A moment hierarchy for spins 1/2 on a ring of 6 diamonds

All 18 sites have spin s = 1/2. H = Σ J Sᵢ·Sⱼ over 30 bonds:
J = 1 on the path 1–2–…–18, 1–3, 1–17, 1–18, 2–4, 4–6, 5–7, 7–9, 8–10, 10–12, 11–13, 13–15, 14–16, 16–18
It has 262,144 states and 768 site symmetries. Enclose its ground-state energy E₀.

Bounds are rounded outwards (lower ones down, upper ones up). Gaps and percentages come from the printed bounds.

Luttinger–Tisza. As a matrix, J + diag(μ) ⪰ 0 for μ = 4 on {1,4,7,10,13,16} and 1 on {2,3,5,6,8,9,11,12,14,15,17,18}. Then H + ½Σ μSᵢ² is a sum of squares, and E₀ ≥ −½Σ μ s(s+1) = −½(6×4×0.75 + 12×1×0.75) ≥ −13.5000. With s² instead, unentangled states have ⟨H⟩ ≥ −4.5000.

Or split H into solvable pieces and their symmetry images, and add up the minima. S(A) sums the spins on the sites A:
  0.5 S₁·S(2,3,17,18) ≥ −0.5×(1/2)×(2 + 1) = −0.75 [6 images]
  0.25 S(1,2,3)² ≥ 0.25×(1/2)×(3/2) = 0.1875 [12 images]
Pairs in several pieces get their full J: 2×0.5 = 1 on 1–2, 2–3 (and pairs equivalent by symmetry). Subtract the squares' s(s+1) terms, 9×0.75 = 6.75. So E₀ ≥ −6×0.75 + 12×0.1875 − 6.75 = −9. Luttinger–Tisza's optimum would make 0.5 S₁·S(2,3,17,18) ≈ −1.50, below its minimum.

From above, couple spins of sizes a and b to c (a ⊗ b → c), step by step. In a coupled state Sᵢ acts as gᵢS(A) (projection theorem), with g = 1 at first. Joining A to B adds the energy K times the product S(A)·S(B), where K = Σ J gᵢgⱼ over the bonds between them:
  Align S(1,4) to 1: g = 1/2.
  Align S(2,3) to 1: g = 1/2, inner bonds 1×0.25 = 0.25.
  Align S(7,10) to 1: g = 1/2.
  Align S(8,9) to 1: g = 1/2, inner bonds 1×0.25 = 0.25.
  Align S(13,16) to 1: g = 1/2.
  Align S(14,15) to 1: g = 1/2, inner bonds 1×0.25 = 0.25.
  S(7,10) with S(8,9), 1 ⊗ 1 → 0: product (0 − 2 − 2)/2 = −2, K = 4×1×(1/2)×(1/2) = 1, energy −2.
  S₁₁ with S₁₂, 1/2 ⊗ 1/2 → 0: product (0 − 0.75 − 0.75)/2 = −0.75, K = 1, energy −0.75.
  S(1,4) with S(2,3), 1 ⊗ 1 → 0: product (0 − 2 − 2)/2 = −2, K = 4×1×(1/2)×(1/2) = 1, energy −2.
  S₁₇ with S₁₈, 1/2 ⊗ 1/2 → 0: product (0 − 0.75 − 0.75)/2 = −0.75, K = 1, energy −0.75.
  S₅ with S₆, 1/2 ⊗ 1/2 → 0: product (0 − 0.75 − 0.75)/2 = −0.75, K = 1, energy −0.75.
  S(13,16) with S(14,15), 1 ⊗ 1 → 0: product (0 − 2 − 2)/2 = −2, K = 4×1×(1/2)×(1/2) = 1, energy −2.
So E₀ ≤ 3×0.25 − 3×2 − 3×0.75 = −7.5, with S = 0.

Matrix-product states of spin 0 keeping 3 multiplets (0.7 s) certify E₀ ≤ −7.49999. From below, minimize ⟨H⟩ over moments that obey ⟨O†O⟩ ≥ 0 for O in a growing span of operators, and two commutator conditions that any ground state meets. Quadratics are Sᵢ·Sⱼ, Sᵢ×Sⱼ and the symmetric traceless tensors SᵢᵃSⱼᵇ. Gaps are relative to the best trial energy, −7.5000:
  the identity and the 18 spins, which is Luttinger–Tisza with the best μ (10 moments, <0.1 s): E₀ ≥ −13.5000, gap 80%
  + quadratics on the 30 bonds (49 moments, 0.1 s): E₀ ≥ −7.9409, gap 5.9%
  + quadratics on 60 pairs within distance 2 (105 moments, 0.2 s): E₀ ≥ −7.7351, gap 3.1%
  + quadratics on all 153 pairs (221 moments, 0.6 s): E₀ ≥ −7.6237, gap 1.6%
  + ⟨[H, Sᵢ·Sⱼ×Sₖ]⟩ = 0 (221 moments, 0.3 s): E₀ ≥ −7.6177, gap 1.6%
  + ⟨[O†, [H, O]]⟩ ≥ 0 (221 moments, 1 s): E₀ ≥ −7.5873, gap 1.2%
  + Sᵢ(Sⱼ·Sₖ) and Sᵢ·Sⱼ×Sₖ on connected sites (367 moments, 1 s): E₀ ≥ −7.50001, gap <0.001%
So −0.416668 ≤ E₀/18 ≤ −0.416666. Entanglement gains at least −4.5 + 7.5 = 3, and the enclosure's width, 0.00001, is <0.001% of that.

The quadratics gain 5.8763 in reaching −7.6237. That bound falls to −7.7846 (3% of the gain lost) without Sᵢ·Sⱼ, falls to −7.6751 (under 1% of the gain lost) without Sᵢ×Sⱼ and falls to −7.6421 (under 1% of the gain lost) without the tensors.

Uncertified mean ⟨Sᵢ·Sⱼ⟩ in the last relaxation (trial state in brackets), for 141 of the 153 pairs:
  distance 1: −0.250 (−0.250) on 24 pairs like 1–2, −0.250 (−0.250) on 6 pairs like 2–3
  distance 2: 0.125 (0.125) on 6 pairs like 1–4, 0.000 (0.000) on 24 pairs like 2–5
  distance 3: 0.000 (0.000) on 24 pairs like 1–5
  distance 4: 0.000 (0.000) on 6 pairs like 1–7, 0.000 (0.000) on 24 pairs like 2–8
  distance 5: 0.000 (0.000) on 24 pairs like 1–8
  distance 6: 0.000 (0.000) on 3 pairs like 1–10
The pieces' gap of 20% arises as the trial state's unrounded correlations give 0.5 S₁·S(2,3,17,18) ≈ −0.50 against −0.75. Any other piece is within 0.01 of its minimum.

With ⟨H⟩ at most the trial energy, quadratics and commutators certify that in any ground state ⟨Sᵢ·Sⱼ⟩, averaged over the 24 pairs like 1–2, is in [−0.336, −0.249], out of [−0.75, 0.25]. Likewise S(S+1) ≤ 7.9, so the total spin is at most 2.